Building the Kantorovich potential of three electrons on 6 sites of a square lattice

A finite lattice model has three electrons, at most one per site. The sites are A (0,0), B (3,0), C (1,1), D (2,1), E (3,1), F (2,2):

  A     B
    C D E
      F

The Coulomb pair energy 60/r is rounded to w = 60, 42, 30, 27, 21, 20, 19 at squared distances r² = 1, 2, 4, 5, 8, 9, 10. The mean occupations are ρ = A 0.65, B 0.25, C 0.6, D 0.65, E 0.3, F 0.55. A plan is a mixture of configurations (lists of occupied sites) with these means, and V is the least mean repulsion of any plan. No quantum state with these occupations has less.

The pair energies are
   B  C  D  E  F
A 20 42 27 19 21
B    27 42 60 27
C       60 30 42
D          60 60
E             42

Given any potential u on the sites, call a configuration's repulsion minus its sum of u its net energy. If c is the lowest of the 20 net energies, averaging gives V ≥ c + Σ u_i ρ_i. Start from the Hartree potential Σ_{j≠i} w_ij ρ_j, rounded: u = A 65, B 89, C 105, D 115, E 107, F 97. The lowest are BCF, CEF, with c = 96 − 89 − 105 − 97 = −195, so V ≥ −195 + 287.7 = 92.7.

If every lowest configuration has at most k electrons in a set S, but ρ(S) > k, raising u on S by δ gains δ(ρ(S) − k), until a fuller configuration ties. Each step scans many sets for an S with a large gain. It lists the configurations that are lowest, then one that ties with them soonest and its present net energy.
1. S = ACDF has ρ = 2.45 but gets 2 from BCF, CEF. ADF has 3 there, at 108 − 65 − 115 − 97 = −169, so δ = 26. Now u = (91, 89, 131, 141, 107, 123), c = −247, V ≥ 104.4.
2. S = ABCDE has ρ = 2.45 but gets 2 from ADF, BCF, CEF. ACE has 3 there, at 91 − 91 − 131 − 107 = −238, so δ = 9. Now u = (100, 98, 140, 150, 116, 123), c = −265, V ≥ 108.45.
3. S = CD has ρ = 1.25 but gets 1 from ACE, ADF, BCF, CEF. ACD has 2 there, at 129 − 100 − 140 − 150 = −261, so δ = 4. Now u = (100, 98, 144, 154, 116, 123), c = −269, V ≥ 109.45.
4. S = BDE has ρ = 1.2 but gets 1 from ACD, ACE, ADF, BCF, CEF. BCD has 2 there, at 129 − 98 − 144 − 154 = −267, so δ = 2. Now u = (100, 100, 144, 156, 118, 123), c = −271, V ≥ 109.85.

The lowest configurations can now be mixed into ρ, and such a plan attains the bound:
probability | configuration | repulsion | sum of u
0.4 | ADF | 27 + 21 + 60 = 108 | 379
0.2 | ACE | 42 + 19 + 30 = 91 | 362
0.2 | BCD | 27 + 42 + 60 = 129 | 400
0.1 | CEF | 30 + 42 + 42 = 114 | 385
0.05 | ACD | 42 + 27 + 60 = 129 | 400
0.05 | BCF | 27 + 27 + 42 = 96 | 367
Hence V = 0.4·108 + 0.2·91 + 0.2·129 + 0.1·114 + 0.05·129 + 0.05·96 = 109.85, which is 34.23 below the mean field, Σ_{i<j} w_ij ρ_i ρ_j ≈ 144.08. Relative to that 34.23, the gap was 50% initially, 16% after step 1, 4.1% after step 2 and 1.2% after step 3.

A state with this density exceeds V by its mean net energy above c. The next configurations are ADE (3 above), CDE (3 above), ABD (4 above), ACF (9 above), CDF (10 above) and AEF (12 above). So any state with this density, quantum or classical, whose repulsion is at most 110.15 has at least 90% of its probability on the six lowest ones.